A Delsarte–Yudin test of the axes through an eigenspace embedding of the triangular graph T(12) as a ground state of 1/(r² + 2) on ℝP⁵³

N = 66 undirected axes in ℝ⁵⁴ act as classical particles. Two at an angle θ have the distance r = sin θ. The energy E sums 1/(r² + 2) over all 2145 pairs, and E₀ is its minimum. The candidate is the axes through the vertices of the triangular graph T(12), which is distance-regular with intersection array {20, 9; 1, 4}, projected on the eigenspace −2 of its adjacency matrix and normalized.

Bounds are rounded outwards (lower ones down, upper ones up). Unlike other decimals, differences from a bound (also as percentages) use its printed value.

A vertex has 20, 45 others at graph distances 1, 2. The eigenvalue equation for the inner products t_i at distance i reads 20t₁ = −2, 1 + 10t₁ + 9t₂ = −2t₁, so they are −1/10, 1/45. Their squares sum to 11/9 over all vertices, which confirms the dimension 66/(11/9) = 54. For axes these inner products are squared.

With t = cos²θ, a pair has f(t) = 1/(3 − t). The zonal polynomials of ℝP⁵³ are P₁ = (54t − 1)/53, P₂ = (3248t² − 336t + 3)/2915, P₃ = (14384t³ − 3480t² + 174t − 1)/11077, … Decimals are calculated from unrounded values, and then rounded.
t | partners n | f | P₁ | P₂ | P₃
1/2025 | 45 | 2025/6074 | −73/3975 | 0.00097251 | −8.2596×10⁻⁵
1/100 | 20 | 100/299 | −23/2650 | −2/165625 | 2309/62937500
So E/N = ½ Σ n f = 10.84571638. The candidate's structure factors S_k = 1 + Σ n P_k are S₁ = 0, S₂ = 1.0435, S₃ = 0.99702, so it's a 1-design. Any configuration's S_k are sums of squares, and for h = Σ c_k P_k,
2E/N = 66c₀ − h(1) + Σ n (f − h) + Σ_(k≥1) c_k S_k.
A bound needs h ≤ f and c₁, c₂, … ≥ 0.

Interpolating f at its own 1/2025, 1/2025, 1/100, 1/100 gives Newton coefficients 2025/6074, 0.1111476999, 0.03717314379, 0.01243248956, and h = 0.3354287524 + 0.1129717012 P₁ + 0.03593886293 P₂ + 0.009574157875 P₃. It proves E₀/N ≥ 10.82219, and misses the candidate by (c₂S₂ + c₃S₃)/2 ≈ 0.0235.

With S₁ = 0 the 65 partners have the mean t = 2/585, so Jensen's inequality suggests a tangent nearby. At t = 1/293, f = 293/878 and f′ = 85849/770884, so the tangent is h = 0.3353952038 + 0.1093020528 P₁. The slack f − h = (85849/770884)(t − 1/293)²/(3 − t) is nonnegative on [0, 1). Hence E₀/N ≥ (66c₀ − h(1))/2 ≈ (66 × 0.3353952038 − 171405/385442)/2, and
10.8456930 ≤ E₀/N ≤ 10.8457164.

These bounds differ by 2.34×10⁻⁵, which is 0.042% of the 0.0557 saved over random positions. Of the slack, 30.6% comes from t = 1/2025 and 69.4% from t = 1/100. The candidate is not a ground state: numerical descent reaches a verified E/N ≤ 10.8456966, which is below the candidate's E/N by 1.98×10⁻⁵, or 85% of the gap. So 10.8456930 ≤ E₀/N ≤ 10.8456966.